Counting the vibrational levels of ¹¹B⁺–⁴⁰Ar

Let ρ = r/(2.4 Å) > 0 be the scaled separation in ¹¹B⁺–⁴⁰Ar, and u = 1/ρ. Without rotation, in cm⁻¹,

H = −B d²/dρ² + V, B = 0.3391, V = −2150u⁴ − 5580u⁶ − 4670u⁸ + 23360u¹⁰ − 17260u¹² + 3910u¹⁴.

B belongs to the reduced mass 8.631 daltons. V was fitted to counterpoise-corrected CCSD(T) energies in a diffuse triple-zeta basis from 1.9 to 7.1 Å (rms error 0.7% of the depth), so its coefficients are not the true long-range constants. The rounded numbers define H, whose continuum starts at 0.

Bound the number N of negative eigenvalues, and the scattering length of this model. All claims are about this model, not about experiment.

Bounds on the scattering length, and figures marked "at least" or "at most", are rounded outwards (lower ones down, upper ones up).

The substitution ψ(ρ) = ρφ(u) turns ⟨H⟩/B into ∫(φ′² + qφ²)du, where bound states have φ(0) = 0, and

q = V/(Bu⁴) ≈ −6340 − 16460u² − 13770u⁴ + 68890u⁶ − 50900u⁸ + 11530u¹⁰.

The long tail is now a finite well, since q ≥ 0 beyond u ≈ 1.21213. Bargmann's bound is the integral of u|q| over that well, about 4657.8 + 8880.69 + 7280.12 − 40128.78 + 34850.91 − 9666.5 = 5874.24, so N ≤ 5874.

The curve Au⁶ − Cu⁴ is solvable at zero energy, by u·exp(−√(A/B)u²/2) times Laguerre polynomials, and gains a level each time C/√(AB) passes 3, 7, 11, …. It lies under V for A = 4400 and C = 6952, as 4802 − 9980u² − 4670u⁴ + 23360u⁶ − 17260u⁸ + 3910u¹⁰ ≥ 0. Then C/√(AB) = 179.98, so N ≤ 45.

By Sturm's oscillation theorem, N is the number of nodes of the solution of φ″ = qφ that decays into the repulsive wall; it need not vanish at u = 0. Enclose q between staircases and integrate from a point beyond which q ≥ 0. The higher staircase, started with φ = 0, raises H and can only lose nodes. The lower one, started with φ′ = 0, can only gain them. On 4 steps of 0.31, with the phase 0.31√(−q) of each step in units of π:

u | q at most | phase | nodes so far | q at least | phase | nodes so far
1.24 to 0.93 | 900 | – | 0 | −9300 | 9.52 | 10
0.93 to 0.62 | −9200 | 9.46 | 9 | −12300 | 10.94 | 20
0.62 to 0.31 | −7900 | 8.77 | 18 | −11900 | 10.76 | 31
0.31 to 0 | −6300 | 7.83 | 26 | −8000 | 8.83 | 40

These staircases give 26 ≤ N ≤ 40. Once the two counts agree, no level crosses zero between the staircases, and the scattering length −2.4φ′(0)/φ(0) Å lies between theirs. Starting from u = 1.4:

steps | N | scattering length (Å) | time
16 | 32 to 36 | no bound | 40 ms
64 | 34 to 35 | no bound | 200 ms
256 | 34 | [−151, 85] | 20 ms
1024 | 34 | [−45, −2] | 70 ms
4096 | 34 | [−28.2, −18.4] | 200 ms
16384 | 34 | [−24.5, −22.1] | 1.0 s
65536 | 34 | [−23.59, −22.99] | 4.1 s

So ¹¹B⁺–⁴⁰Ar has exactly 34 vibrational levels in this model. Bargmann's integral is 173 times that, and the solvable curve has 11 too many. The semiclassical count, the integer part of ∫√(−q)du/π + 1/4 = 34.539, is right. Gribakin and Flambaum's estimate of the length is −191.103 tan 34.0391311π = −23.6121 Å, which is too low by at least 0.022 Å. Some other isotopes, with 65536 steps:

pair | B | semiclassical | N | scattering length (Å)
¹⁰B⁺–³⁶Ar | 0.3737 | 32.91 | 32 | [−650.3, −643.0]
¹⁰B⁺–³⁸Ar | 0.3694 | 33.10 | 33 | [547.7, 553.1]
¹¹B⁺–³⁶Ar | 0.3472 | 34.14 | 34 | [412.1, 415.5]
¹¹B⁺–³⁸Ar | 0.3429 | 34.35 | 34 | [97.90, 98.64]

Gaps and ratios use the printed bounds unless stated. Intermediate decimals and uncertified values are each rounded from full precision.